BN¹¹⁺ at a bond length of 0.6: a lower bound from the local energy, built term by term

An electron moves around two fixed nuclei on the z axis: A, of charge 7, at z = −0.3, and B, of charge 5, at z = 0.3. Its distances are a from A and b from B. E is the ground-state energy. In atomic units, without the constant Coulomb energy between A and B,
  H = −∇²/2 + V, with V = −7/a − 5/b.
A large variational calculation gives E ≈ −33.1704 (computed), and the continuum starts at 0. The task is to prove a lower bound without a basis set.

The configurations are |a − b| ≤ 0.6 ≤ a + b. Let c = (a² + b² − 0.36)/(2ab), the cosine of the angle between the directions to A and B. The lowest state is unique and has no nodes, so it is a function of a and b. With Δ = ∇²,
  |∇a|² = 1, |∇b|² = 1, ∇a·∇b = c, Δa = 2/a, Δb = 2/b.

The local energy of φ = exp(−S) is
  W = Hφ/φ = V + ΔS/2 − |∇S|²/2.
For any state ψ of this form, integration by parts gives ⟨ψ|H − W|ψ⟩ = ∫|∇ψ − ψ∇φ/φ|²/2 ≥ 0, so E ≥ inf W (Barta's inequality). Here S must be finite inside the region. It may have cusps, but no kink across a surface, which would add a delta function to W. W is concave in the coefficients of S, so optimizing them is a convex problem with one constraint for each configuration, and only a few constraints are active. Adding a multiple of f to S changes W at the rate Δf/2 − ∇S·∇f. It can raise the best bound by at most its coefficient times the sum of these rates, weighted by the active constraints' Lagrange multipliers. Limits are for ε → 0⁺. Where W diverges, the constraint is that its leading coefficient is not negative, and the rates are those of that coefficient. The rates use the printed coefficients. Multipliers and optimized values are only computed. The multipliers add up to 1, apart from those where W diverges, and negligible ones are left out. “Proved” means that W ≥ the bound, with its denominators cleared, was verified rigorously for all configurations by Bernstein subdivision. Proved bounds are rounded down, and the gaps and their percentages come from the bounds and E as printed.

Start with S = αa + βb, for which
  W = (α − 7)/a + (β − 5)/b − α²/2 − β²/2 − αβc.
With β = 5 and α = 7, E ≥ −72 is proved, which leaves a gap of 39 to the computed E.
At the optimum, the active constraints are:
  (1) a = 0.2, b = 0.8 (on the axis, on the side of A): W = −α²/2 − αβ − β²/2 + 5α + 5β/4 − 165/4, multiplier 1
  (2) a = 0.6 + ε, b = ε (at B): εW → β − 5, multiplier 11
  (3) a = ε, b = 0.6 + ε (at A): εW → α − 7, multiplier 7
Constraint (1) lies on a = b − 0.6, where
  W = (β − 5)/b − (α + β)²/2 + 5(α − 7)/(5b − 3).

Each new term comes from a scan of simple ones, with constants sized from the variational wave function. Every candidate in turn is added, with all the coefficients roughly optimized, and one is picked by how much of the gap it closes, with a penalty for a long Δf. The other candidates shown are sampled afterwards, favouring those that gain, but leaving out any that beat it or nearly tie. Pairs of the candidates shown are tried too, though some may be skipped. A pair is kept only if it looks clearly better than those tried that include the term picked and have no tiny coefficient. The search also tries dropping a term that it added earlier, or changing any constant in it. These tries are reported only when they are adopted.

Round 1. About 50 candidates are tried for a term γf, including these:
  f = (a − b)⁴, Δf = 8(a − b)³/a − 8(a − b)³/b + 24(1 − c)(a − b)².
  f = ln(0.2 + a²), Δf = 6/(0.2 + a²) − 4a²/(0.2 + a²)².
  f = (a − b)², Δf = 12 − 4a/b − 4b/a − 4c.
  f = ln(1.6 − a + b), Δf = −2/(a(1.6 − a + b)) + 2/(b(1.6 − a + b)) + 2(c − 1)/(1.6 − a + b)².
  f = ln(0.1 + a²), Δf = 6/(0.1 + a²) − 4a²/(0.1 + a²)².
With all the coefficients optimized again:
  f | rates at (1), (2), (3) | weighted sum | best γ | bound
  (a − b)⁴ | −3.2, −0.86, −0.86 | −19 | −2.9 | −40
  ln(0.2 + a²) | −8.9, 0, 0 | −8.9 | no gain (meaning under about 1% of what is left to gain)
  (a − b)² | −4.5, −1.2, −1.2 | −26 | −2.0 | −36
  ln(1.6 − a + b) | −1.7, 1, −0.45 | 6.2 | 9.2 | −34
  ln(0.1 + a²) | −17, 0, 0 | −17 | no gain
Keep ln(1.6 − a + b), so that S = αa + βb + γ ln(1.6 − a + b).
With γ = 9.2, β = −3.8 and α = 11.4, E ≥ −34.47 is proved, which leaves a gap of 1.3.
At the optimum, the active constraints are:
  (1) a = 0.137, b = 0.611 (on the side of A): multiplier 0.91
  (2) a = 0.63, b = 0.12 (on the side of B): multiplier 0.09

Round 2. About 45 candidates are tried for a term δf, including these:
  f = ln(0.2 + (a − b)²), Δf = 4(a − b)/(a(0.2 + (a − b)²)) − 4(a − b)/(b(0.2 + (a − b)²)) + 4(1 − c)/(0.2 + (a − b)²) + 8(a − b)²(c − 1)/(0.2 + (a − b)²)².
  f = ln(0.1 + a²).
  f = ln(0.2 + a²).
  f = ab, Δf = 2a/b + 2b/a + 2c. It makes ε²W → −2δ² at a = 1/ε + 0.6, b = 1/ε, so δ = 0.
  f = ln(0.3 + a + b), Δf = 2/(a(0.3 + a + b)) + 2/(b(0.3 + a + b)) − 2(1 + c)/(0.3 + a + b)².
With all the coefficients optimized again:
  f | rates at (1), (2) | weighted sum | best δ | bound
  ln(0.2 + (a − b)²) | −1.4, −13 | −2.4 | −0.28 | −33.82
  ln(0.1 + a²) | 6.3, −8.7 | 5.0 | 0.061 | −34.15
  ln(0.2 + a²) | 4.1, −6.8 | 3.1 | 0.11 | −34.12
  ln(0.3 + a + b) | −1.2, −1.5 | −1.2 | −0.29 | −34.11
Keep ln(0.2 + (a − b)²), so that S = αa + βb + γ ln(1.6 − a + b) + δ ln(0.2 + (a − b)²).
With δ = −0.28, γ = 6.4, β = −1.92 and α = 9.38, E ≥ −33.84 is proved, which leaves a gap of 0.67.
At the optimum, the active constraints are:
  (1) a = 0.116, b = 0.634 (on the side of A): multiplier 0.61
  (2) a = 0.243, b = 0.506 (on the side of A): multiplier 0.37
  (3) a = 0.67, b = 0.08 (on the side of B): multiplier 0.02

Round 3. Try other constants in the term ln(1.6 − a + b), written as ln(0.6 + k − a + b):
  k = 0.2: −34.53
  k = 0.5: −33.71
Keep k = 0.5, so that S = αa + βb + γ ln(1.1 − a + b) + δ ln(0.2 + (a − b)²).
With δ = −0.21, γ = 3.24, β = −1.08 and α = 8.51, E ≥ −33.74 is proved, which leaves a gap of 0.57.
At the optimum, the active constraints are:
  (1) a = 0.107, b = 0.643 (on the side of A): multiplier 0.51
  (2) a = 0.24, b = 0.51 (on the side of A): multiplier 0.44
  (3) a = 0.62, b = 0.13 (on the side of B): multiplier 0.05

Round 4. About 45 candidates are tried for a term ηf, including these:
  f = a²/(0.5 + a), Δf = 6/(0.5 + a) − 6a/(0.5 + a)² + 2a²/(0.5 + a)³.
  f = ln(0.3 + a + b).
  f = (a − b)²/(0.05 + (a − b)²), Δf = 8(9 − 615a² + 1230ab − 615b² + 500a⁴ − 2000a³b + 3000a²b² − 2000ab³ + 500b⁴)/(5ab(1 + 20a² − 40ab + 20b²)³).
  f = (a − b)²/(0.2 + (a − b)²), Δf = 2(9 − 210a² + 420ab − 210b² + 125a⁴ − 500a³b + 750a²b² − 500ab³ + 125b⁴)/(5ab(1 + 5a² − 10ab + 5b²)³).
  f = ln(3 + a + b), Δf = 2/(a(3 + a + b)) + 2/(b(3 + a + b)) − 2(1 + c)/(3 + a + b)².
With all the coefficients optimized again:
  f | rates at (1), (2), (3) | weighted sum | best η | bound
  a²/(0.5 + a) | 1.8, −0.60, −1.7 | 0.57 | 0.14 | −33.65
  ln(0.3 + a + b) | −1.4, −0.77, −1.2 | −1.1 | −0.30 | −33.40
  (a − b)²/(0.05 + (a − b)²) | −3.2, −2.7, −4.7 | −3.1 | −0.011 | −33.68
  (a − b)²/(0.2 + (a − b)²) | −5.1, 6.0, −6.5 | −0.29 | no gain
  ln(3 + a + b) | −0.11, −0.064, −0.097 | −0.089 | −1.4 | −33.59
Keep ln(0.3 + a + b), so that S = αa + βb + γ ln(1.1 − a + b) + δ ln(0.2 + (a − b)²) + η ln(0.3 + a + b).
With η = −0.3, δ = −0.2, γ = 3.27, β = −0.81 and α = 8.832, E ≥ −33.4 is proved, which leaves a gap of 0.23.

So far, S = 8.832a − 0.81b + 3.27 ln(1.1 − a + b) − 0.2 ln(0.2 + (a − b)²) − 0.3 ln(0.3 + a + b)
gives E ≥ −33.4. The gap is 0.59% of the first one, and 0.69% of the binding energy. Optimized, all the terms give −33.40, and leaving out one that was added earlier would give:
  without ln(1.1 − a + b): −36.8
  without ln(0.2 + (a − b)²): −34.25

The search went further. Those steps are left out, as each gained little or was not proved, but they did lead to a better bound. The best one proved is E ≥ −33.357, which leaves a gap of 0.19, and comes from
  S = 8.858a − 0.768b + 3.26 ln(1.1 − a + b) − 0.2 ln(0.2 + (a − b)²) − 0.357 ln(0.3 + a + b) − 0.01(a − b)²/(0.05 + (a − b)²) − 0.01/(a + b).